Anticommutation bounds for Ising bonds with mixed axes on a 12-site fragment of the face-centred cubic lattice

With Pauli matrices X, Y, Z on 12 sites, H is the sum of
−2XᵢXⱼ on i–j = 3–6, 4–5, 8–9, 10–12
−ZᵢZⱼ on i–j = 1–5, 2–4, 2–5, 5–6, 7–8, 8–11, 8–12, 9–11
−3YᵢYⱼ on i–j = 1–3, 1–6, 2–3, 3–5, 4–8, 4–9, 5–9, 7–10, 7–12, 8–10, 10–11
Bound its lowest eigenvalue E₀.

Bounds, including those on the stars' eigenvalues, are rounded outwards (lower ones down, upper ones up). Percentages come from the printed bounds.

The 23 terms alone give E₀ ≥ −4×2 − 8×1 − 11×3 = −49. If strings P anticommute in pairs, (Σ cP)² = Σ c². Split H into such groups, and add up their minima:
  −2X₃X₆ − Z₅Z₆ − 3Y₃Y₅ ≥ −√14
  −2X₄X₅ − Z₂Z₅ − 3Y₅Y₉ ≥ −√14
  −2X₈X₉ − Z₈Z₁₁ − 3Y₈Y₁₀ ≥ −√14
  −2X₁₀X₁₂ − Z₈Z₁₂ − 3Y₇Y₁₂ ≥ −√14
  −Z₁Z₅ − 3Y₁Y₃ ≥ −√10
  −Z₂Z₄ − 3Y₄Y₉ ≥ −√10
  −Z₇Z₈ − 3Y₄Y₈ ≥ −√10
  −Z₉Z₁₁ − 3Y₁₀Y₁₁ ≥ −√10
  −3Y₁Y₆ ≥ −3
  −3Y₂Y₃ ≥ −3
  −3Y₇Y₁₀ ≥ −3
So E₀ ≥ −4×√14 − 4×√10 − 3×3 ≥ −36.616.

Halving some terms between two groups does better:
  −X₃X₆ − Z₅Z₆ − 3Y₁Y₆ ≥ −√11
  −X₃X₆ − 3Y₁Y₃ ≥ −√10
  −X₄X₅ − Z₁Z₅ − 3Y₃Y₅ ≥ −√11
  −X₄X₅ − Z₂Z₄ − 3Y₄Y₉ ≥ −√11
  −X₈X₉ − 0.5Z₇Z₈ − 3Y₄Y₈ ≥ −√10.25
  −X₈X₉ − Z₉Z₁₁ − 3Y₅Y₉ ≥ −√11
  −X₁₀X₁₂ − 0.5Z₈Z₁₂ − 3Y₇Y₁₂ ≥ −√10.25
  −X₁₀X₁₂ − 0.5Z₈Z₁₂ − 3Y₈Y₁₀ ≥ −√10.25
  −Z₂Z₅ − 3Y₂Y₃ ≥ −√10
  −0.5Z₇Z₈ − 3Y₇Y₁₀ ≥ −√9.25
  −Z₈Z₁₁ − 3Y₁₀Y₁₁ ≥ −√10
So E₀ ≥ −4×√11 − 3×√10 − 3×√10.25 − √9.25 ≥ −35.400.

Or split H into stars, each with half of each of one site's bonds. Their lowest eigenvalues are at least −3.042 for {1,7}, −1.803 for {2,11}, −4.61 for {3,10}, −3.202 for {4,9}, −3.501 for {5,8} and −1.871 for {6,12}, so E₀ ≥ −36.058.

From above, take a stabilizer state with Y₁Y₃ = Y₁Y₆ = Y₂Y₃ = Y₃Y₅ = Y₄Y₈ = Y₄Y₉ = Y₅Y₉ = Y₇Y₁₀ = Y₇Y₁₂ = Y₈Y₁₀ = Y₁₀Y₁₁ = +1. The other 12 terms average 0, as each anticommutes with one of these (X₃X₆ with Y₁Y₃, X₄X₅ with Y₃Y₅, X₈X₉ with Y₄Y₈, X₁₀X₁₂ with Y₇Y₁₀, Z₁Z₅ with Y₁Y₃, Z₂Z₄ with Y₂Y₃, Z₂Z₅ with Y₂Y₃, Z₅Z₆ with Y₁Y₆, …). So E₀ ≤ −11×3 = −33.

A Lanczos vector on 4096 states certifies E₀ ≤ −34.08066. Relative to that upper bound, the groups are 3.9% off, the stars 5.8% and the stabilizer state 3.2%. A moment bound minimizes ⟨H⟩ requiring only ⟨O†O⟩ ≥ 0, for O in the span of 1 and:
  the 36 single Paulis (66 moments after symmetry): no gain over −49
  the 23 terms, knowing only which anticommute (Lovász): E₀ ≥ −35.164, 3.2% off
  the terms, with their true products (118 moments): E₀ ≥ −35.164, 3.2% off
  + all strings on a site or bond (1175 moments, 1 s): E₀ ≥ −34.260, 0.53% off
  + products of touching terms (1644 moments, 2 s): E₀ ≥ −34.0860, 0.016% off
  + products of any two terms (4674 moments, 48 s): E₀ ≥ −34.0807, <0.001% off

Uncertified means of each type of term:
term | Lovász | last relaxation | a ground state
XX | 0.264 | 0.167 | 0.167
ZZ | 0.259 | 0.104 | 0.104
YY | 0.939 | 0.967 | 0.967